Ising model on the simple cubic lattice, with J₁, J₃ and J₅

The infinite simple cubic lattice consists of the integer points (x, y, z), with metric R² = x² + y² + z². Each site has a spin σ = ±1, and H = Σ J σᵢσⱼ, counting each pair once, with couplings labelled by symmetry class.

class | R² | example | pairs per site
1 | 1 | (0,0,0) to (1,0,0) | 3
3 | 3 | (0,0,0) to (1,1,1) | 4
5 | 5 | (0,0,0) to (2,1,0) | 12

Bound the ground-state energy per site, E₀, for (J₁, J₃, J₅) = (3, −1, 1), (2, −2, −1), (5, 2, −1) and (−5, −2, 1).

With spatial averages C = ⟨σᵢσⱼ⟩, the energy per site is E = 3J₁C₁ + 4J₃C₃ + 12J₅C₅. An inequality that holds in every state of a small cluster can be averaged over all the cluster's symmetry images. That makes it a linear constraint on these moments in any configuration, periodic or not. Below, a, b, c, … are the values on a cluster's sites, in order, and brackets give the classes of their pairs. Each step adds a constraint that the last optimum violates, and minimizes E again. The steps were picked from a wider search, with the final certificate known.

For (3, −1, 1), E = 9C₁ − 4C₃ + 12C₅. Term by term, E ≥ −25 at the moments (C₁, C₃, C₅) = (−1, 1, −1).
On the tetrahedron a (1,1,0), b (0,0,1), c (0,0,0), d (1,0,0) [bc, cd, da in class 1; ab in 3], one of a = b, b ≠ c, c ≠ d, d ≠ a must fail. Their failure rates obey (1 − C₃)/2 + 3(1 + C₁)/2 ≥ 1, or L₁ = 2 + 3C₁ − C₃ ≥ 0. It was −2 at the last optimum; now linear programming gives E ≥ −19 at (−1/3, 1, −1).
On the 4-site cluster a (0,1,0), b (0,0,0), c (1,2,0), d (2,0,0) [ab in 1; bc, cd, da in 5], one of a = b, b ≠ c, c ≠ d, d ≠ a must fail. Their failure rates obey (1 − C₁)/2 + 3(1 + C₅)/2 ≥ 1, or L₂ = 2 − C₁ + 3C₅ ≥ 0. It was −2/3; now E ≥ −17 at (−1, −1, −1).
The certificate is E + 17 = 4L₁ + 3L₂ + 3(1 + C₅), in which no term is negative. From above, a search of periodic cells suggests σ = −1 only where x + y + z ≡ 0 mod 2 (2-site cell, rock-salt order). Per cell 6 of 6, 8 of 8 and 24 of 24 pairs are antiparallel, which matches the optimum, so E₀ = −17.
Relative to the ordering energy (a uniformly random configuration’s energy minus this one’s), 17, the gap went 47%, 12%, 0, and dropping one constraint reopens it to 47% (L₁) or 12% (L₂). For general couplings the multipliers are −4J₃ on L₁, −3J₁ − 12J₃ on L₂ and 9J₁ + 36J₃ + 12J₅ on (1 + C₅). Varying J₃ alone, the proof holds for −13/12 ≤ J₃ ≤ −3/4.

For (2, −2, −1), E = 6C₁ − 8C₃ − 12C₅. With L₁ and L₂, E ≥ −22 at (−1/3, 1, 1).
On the tetrahedron a (0,1,1), b (−1,0,0), c (1,1,0), d (0,0,1) [da in 1; ab, cd in 3; bc in 5], one of a = b, b = c, c = d, d ≠ a must fail. Their failure rates obey 2(1 − C₃)/2 + (1 − C₅)/2 + (1 + C₁)/2 ≥ 1, or L₃ = 2 + C₁ − 2C₃ − C₅ ≥ 0. It was −4/3; now E ≥ −86/5 at (−3/5, 1/5, 1).
On the sites of L₂, one of a ≠ b, b = c, c = d, d = a must fail. Their failure rates obey (1 + C₁)/2 + 3(1 − C₅)/2 ≥ 1, or L₄ = 2 + C₁ − 3C₅ ≥ 0. It was −8/5; now E ≥ −14 at (1, 1, 1).
The certificate is E + 14 = 4L₃ + 2L₄ + 2(1 − C₅). Take σ = +1 everywhere. Per cell 0 of 3, 0 of 4 and 0 of 12 pairs are antiparallel, which matches the optimum, so E₀ = −14.
Relative to the ordering energy, 14, the gap went 57%, 23%, 0, and dropping one constraint reopens it to 19% (L₃) or 23% (L₄). For general couplings the multipliers are −2J₃ on L₃, 3J₁ + 2J₃ on L₄ and −9J₁ − 4J₃ − 12J₅ on (1 − C₅). Varying J₃ alone, the proof holds for −3 ≤ J₃ ≤ −3/2.

For (5, 2, −1), E = 15C₁ + 8C₃ − 12C₅. With L₁ to L₄, E ≥ −27 at (−1, −1, 1/3).
On a (−1,−1,0), b (0,0,0), c (1,0,0), d (0,1,0) [bc, bd in 1; ab, cd in a further class 2, with R² = 2; ac, ad in 5], ⟨(b+c+d−a)²⟩ = 4 + 4C₁ − 4C₅, so L₅ = 1 + C₁ − C₅ ≥ 0. It was −1/3; now E ≥ −23 at (−1, −1, 0).
On the tetrahedron a (0,0,0), b (2,1,0), c (1,0,1), d (0,1,0) [da in 1; bc, cd in 3; ab in 5], one of a = b, b ≠ c, c ≠ d, d ≠ a must fail. Their failure rates obey (1 − C₅)/2 + 2(1 + C₃)/2 + (1 + C₁)/2 ≥ 1, or L₆ = 2 + C₁ + 2C₃ − C₅ ≥ 0. It was −1; now E ≥ −37/2 at (−5/6, −1/2, 1/6).
On the parallelogram a (1,1,0), b (−1,0,0), c (0,0,0), d (0,1,0) [bc, cd, da in 1; ab in 5], one of a = b, b ≠ c, c ≠ d, d ≠ a must fail. Their failure rates obey (1 − C₅)/2 + 3(1 + C₁)/2 ≥ 1, or L₇ = 2 + 3C₁ − C₅ ≥ 0. It was −2/3; now E ≥ −35/2 at (−1/2, −1/2, 1/2).
On a (2,0,0), b (0,1,0), c (1,1,0), d (0,0,1), e (1,0,1) [bc, de in 1; ac, ae, bd, ce in 2; be, cd in 3; ab, ad in 5], ⟨(b+c+d+e−a)²⟩ = 5 + 4C₁ + 4C₃ − 4C₅ ≥ 1, as the sum is odd, so L₈ = 1 + C₁ + C₃ − C₅ ≥ 0. It was −1/2; now E ≥ −27/2 at (−1/2, 0, 1/2).
On a (0,0,0), b (1,0,0), c (2,0,0), d (0,1,0), e (1,1,0), f (0,0,1), g (1,0,1), add these lines, whose means follow the arrows:
  4bc + 2(ab + ad + af) + de + fg → 12C₁
  dg + ef → 2C₃
  −3(cd + cf) → −6C₅
  2df + ae + ag − (bd + bf + ce + cg) → 0, in class 2
Over 2⁷ states the least sum is −8, so L₉ = 4 + 6C₁ + C₃ − 3C₅ ≥ 0. It was −1/2; now E ≥ −167/13 at (−5/13, −1/13, 7/13).
On the centred tetrahedron a (0,0,0), b (2,2,0), c (1,1,1), d (2,0,2), e (0,2,2) [ac, bc, cd, ce in 3; ab, ad, ae, bd, be, de in a further class 7, with R² = 8], ⟨(a+b+c+d+e)²⟩ = 5 + 8C₃ + 12C₇ ≥ 1, so 1 + 2C₃ + 3C₇ ≥ 0. On a (0,0,0), b (1,0,0), c (0,1,0), d (1,1,0), e (2,2,0) [ab, ac, bd, cd in 1; ad, bc, de in 2; be, ce in 5; ae in 7], ⟨(a+b+c+d−e)²⟩ = 5 + 8C₁ − 4C₅ + 2C₂ − 2C₇ ≥ 1, so 2 + 4C₁ − 2C₅ + C₂ − C₇ ≥ 0. On a (0,0,0), b (1,0,0), c (1,1,0), d (2,1,0), e (1,0,1), f (2,0,1), g (0,1,1) [ab, bc, be, cd, ef in 1; ac, ae, ag, bd, bf, ce, cg, df, eg in 2; bg, cf, de in 3; ad, af, dg, fg in 5], ⟨(c+d+e+f−a−b−g)²⟩ = 7 + 2C₁ + 6C₃ − 8C₅ − 6C₂ ≥ 1, so 3 + C₁ + 3C₃ − 4C₅ − 3C₂ ≥ 0. Adding these three with weights 1, 3 and 1 cancels C₂ and C₇ and leaves L₁₀ = 10 + 13C₁ + 5C₃ − 10C₅ ≥ 0. It was −10/13; now E ≥ −37/3 at (−5/9, −1/3, 1/9).
The certificate is E + 37/3 = (13/3)L₈ + (1/3)L₉ + (2/3)L₁₀. Take σ = −1 only where 2x + 3y − 2z ≡ 0, 1, 2 mod 6 (6-site cell). Per cell 14 of 18, 16 of 24 and 32 of 72 pairs are antiparallel, which matches the optimum, so E₀ = −37/3.
Relative to the ordering energy, 37/3, the gap went 119%, 86%, 50%, 42%, 9.5%, 4.2%, 0, and dropping one constraint reopens it to 8.1% (L₈), 0.77% (L₉) or 4.2% (L₁₀). The simpler choice of σ = −1 only where x + y + z ≡ 0 mod 2 (2-site cell, rock-salt order) has moments (−1, −1, −1), so the certificate's nonzero term is L₁₀ = 2, and it lies (2/3)·2 = 4/3 above the lower bound.

For (−5, −2, 1), E = −15C₁ − 8C₃ + 12C₅. With L₁ to L₁₀, E ≥ −27 at (1, 1, −1/3).
On the tetrahedron a (0,0,0), b (1,0,0), c (2,1,0), d (0,1,1) [ab in 1; ad, bc in 2; bd in 3; ac, cd in 5], ⟨(a−b+c+d)²⟩ = 4 − 2C₁ − 2C₃ + 4C₅, so L₁₁ = 2 − C₁ − C₃ + 2C₅ ≥ 0. It was −2/3; now E ≥ −23 at (1, 1, 0).
On the sites of L₇, one of a ≠ b, b = c, c = d, d = a must fail. Their failure rates obey (1 + C₅)/2 + 3(1 − C₁)/2 ≥ 1, or L₁₂ = 2 − 3C₁ + C₅ ≥ 0. It was −1; now E ≥ −97/5 at (3/5, 1, −1/5).
On the tetrahedron a (1,1,0), b (0,0,1), c (0,1,1), d (−1,0,0) [bc in 1; ab, cd in 3; da in 5], one of a = b, b = c, c = d, d ≠ a must fail. Their failure rates obey 2(1 − C₃)/2 + (1 − C₁)/2 + (1 + C₅)/2 ≥ 1, or L₁₃ = 2 − C₁ − 2C₃ + C₅ ≥ 0. It was −4/5; now E ≥ −35/2 at (1/2, 1/2, −1/2).
On the sites of L₈, ⟨(a+b−c+d−e)²⟩ = 5 − 4C₁ − 4C₃ + 4C₅ ≥ 1, so L₁₄ = 1 − C₁ − C₃ + C₅ ≥ 0. It was −1/2; now E ≥ −27/2 at (1/2, 0, −1/2).
On the sites of L₉, add:
  −(de + fg) − 2(ab + ad + af) − 4bc → −12C₁
  −(dg + ef) → −2C₃
  3(cd + cf) → 6C₅
  2df + ae + ag − (bd + bf + ce + cg) → 0, in class 2
Over 2⁷ states the least sum is −8, so L₁₅ = 4 − 6C₁ − C₃ + 3C₅ ≥ 0. It was −1/2; now E ≥ −167/13 at (5/13, 1/13, −7/13).
On the centred tetrahedron a (0,0,0), b (2,2,0), c (1,1,1), d (2,0,2), e (0,2,2) [ac, bc, cd, ce in 3; ab, ad, ae, bd, be, de in 7], ⟨(a+b−c+d+e)²⟩ = 5 − 8C₃ + 12C₇ ≥ 1, so 1 − 2C₃ + 3C₇ ≥ 0. On a (0,0,0), b (1,0,0), c (0,1,0), d (1,1,0), e (2,2,0) [ab, ac, bd, cd in 1; ad, bc, de in 2; be, ce in 5; ae in 7], ⟨(b+c+e−a−d)²⟩ = 5 − 8C₁ + 4C₅ + 2C₂ − 2C₇ ≥ 1, so 2 − 4C₁ + 2C₅ + C₂ − C₇ ≥ 0. On a (0,0,0), b (1,0,0), c (1,1,0), d (2,1,0), e (1,0,1), f (2,0,1), g (0,1,1) [ab, bc, be, cd, ef in 1; ac, ae, ag, bd, bf, ce, cg, df, eg in 2; bg, cf, de in 3; ad, af, dg, fg in 5], ⟨(a−b−c+d−e+f+g)²⟩ = 7 − 2C₁ − 6C₃ + 8C₅ − 6C₂ ≥ 1, so 3 − C₁ − 3C₃ + 4C₅ − 3C₂ ≥ 0. Adding these three with weights 1, 3 and 1 cancels C₂ and C₇ and leaves L₁₆ = 10 − 13C₁ − 5C₃ + 10C₅ ≥ 0. It was −10/13; now E ≥ −37/3 at (5/9, 1/3, −1/9).
The certificate is E + 37/3 = (13/3)L₁₄ + (1/3)L₁₅ + (2/3)L₁₆. Take σ = −1 only where y − z ≡ 0, 1, 2 mod 6 (6-site cell). Per cell 4 of 18, 8 of 24 and 40 of 72 pairs are antiparallel, which matches the optimum, so E₀ = −37/3.
Relative to the ordering energy, 37/3, the gap went 119%, 86%, 57%, 42%, 9.5%, 4.2%, 0, and dropping one constraint reopens it to 8.1% (L₁₄), 0.77% (L₁₅) or 4.2% (L₁₆). As C₁ = 5/9 − (5/9)L₁₄ − (5/9)L₁₅ + (2/9)L₁₆, any configuration within ε of E₀ has 5/9 − (5/3)ε ≤ C₁ ≤ 5/9 + (1/3)ε.

The searches whose results were kept took 0.4 s, with candidate clusters and inequalities already listed.